Ground-state bootstrap of two coupled Kerr oscillators

Bosonic modes a and b have, with no cut-off on the number of quanta,
  H = a†²a² + 2a†a + b†²b² + 2b†b + (a†b† + ab).
Bound its lowest eigenvalue E₀ on both sides.

Bounds, including derived ones, are rounded outwards (lower ones down, upper ones up). Widths and growth factors come from the printed numbers, and keep two significant digits.

H conserves a†a − b†b. Means are taken in a ground state, averaged over all phase rotations that fix H, (a, b) → (b, a) and complex conjugation, so they are real. The equations of motion are
  [a, H] = 2a†a² + 2a + b†
  [b, H] = 2b†b² + a† + 2b
Stationarity, ⟨[O, H]⟩ = 0, gives
  O = ab: 2⟨a†a²b⟩ + 2⟨b†ab²⟩ + ⟨a†a⟩ + 4⟨ab⟩ + ⟨b†b⟩ + 1 = 0
No operator lowers the ground energy, so ⟨O†[H, O]⟩ ≥ 0:
  O = a: −2⟨a†²a²⟩ − 2⟨a†a⟩ − ⟨ab⟩ ≥ 0
  O = a†: 2⟨a†²a²⟩ + 6⟨a†a⟩ + ⟨ab⟩ + 2 ≥ 0
  O = a†a: −⟨ab⟩ ≥ 0
  O = a†b: 2⟨a†²b†a²b⟩ − 2⟨a†b†²ab²⟩ − ⟨a†a²b⟩ + 4⟨a†b†ab⟩ + ⟨b†ab²⟩ − 2⟨b†²b²⟩ − 2⟨ab⟩ ≥ 0

For a short certificate, H equals −0.263 + Σ v†Gv, where the positive pivots of G's Gaussian elimination show that it is a sum of squares:
  v = (ab, b†b, a†a, 1), G = [1.996, 0, 0, 0.5306; 0, 1, −0.998, −0.000125; 0, −0.998, 1, −0.000125; 0.5306, −0.000125, −0.000125, 0.1455], pivots ≈ 2.0, 1.0, 0.0040, 0.0044
    v†Gv = a†²a² + b†²b² + 0.99975a†a + 0.5306(a†b† + ab) + 0.99975b†b + 0.1455
  v = (b, a†), G = [0.9415, 0.2347; 0.2347, 0.05875], pivots ≈ 0.94, 2.4×10⁻⁴
    v†Gv = 0.05875a†a + 0.2347(a†b† + ab) + 0.9415b†b + 0.05875
  v = (a, b†), G = [0.9415, 0.2347; 0.2347, 0.05875], pivots ≈ 0.94, 2.4×10⁻⁴
    v†Gv = 0.9415a†a + 0.2347(a†b† + ab) + 0.05875b†b + 0.05875
So E₀ ≥ −0.263.

By themselves, squares O†O with O above degree 2 add nothing, since their leading terms can't cancel. They count in the rows that impose both ⟨O†O⟩ ≥ 0 and ⟨O†[H, O]⟩ ≥ 0. The table has the least and greatest ⟨H⟩ that the constraints allow, for all O up to a degree, from exactly checked semidefinite duals. The width between them is relative to 0.255, the best upper bound's gain over the best coherent state, whose energy is about 0.

constraints | free moments | lower | upper | width | seconds
squares only | 6 | −0.2578 | none | — | 0.03
both, degree 2 | 8 | −0.2578 | −0.231 | 0.11 | 0.05
both, degree 3 | 13 | −0.25520355 | −0.2551996 | 1.5×10⁻⁵ | 0.09
both, degree 4 | 19 | −0.255203371 | −0.255203370 | 3.9×10⁻⁹ | 0.3

A trial state with 30 oscillator states a mode gives E₀ ≤ −0.255203370. With constraints left out at degree 3, each bound's distance from the opposite end of the best interval, [−0.255203371, −0.255203370], grows by the factor in brackets:

restriction | lower | upper
O above degree 2 only annihilates | −0.25608 (×4900) | −0.238 (×4600)
O above degree 2 has at most one creation operator | −0.25520382 (×2.5) | −0.239 (×4300)
no O above degree 2 mixes modes | −0.255230 (×150) | −0.2504 (×1300)
⟨O†[H, O]⟩ ≥ 0 only to degree 2, stationarity kept | −0.25520355 (×1.0) | −0.239 (×4300)
⟨O†O⟩ only to degree 2 | −0.25558 (×2100) | −0.25498 (×59)

With ⟨H⟩ at most the trial state's energy, the constraints bound other means, beside uncertified values.

mean of | certified at degree 3 | an optimum with squares only
a†a | [0.06458, 0.06459] | 0.066
a†²a² | [0.003628, 0.003630] | 0.0044
a†b† + ab | [−0.52080, −0.52079] | −0.53
a†b†ab | [0.06821, 0.06822] | 0.070

The vacuum gives E₀ ≤ 0. On the Fock states |0, 0⟩, |1, 1⟩, |2, 2⟩,
  H = [0, 1, 0; 1, 4, 2; 0, 2, 12],
and the vector (1, −0.25, 0.04) gives E₀ ≤ −0.25448. The ratio ⟨a†²a²⟩/⟨a†a⟩² is in [0.8696, 0.8704], so the number distribution is narrower than Poisson's. The covariance of a†a and b†b is positive, in [0.06403, 0.06405].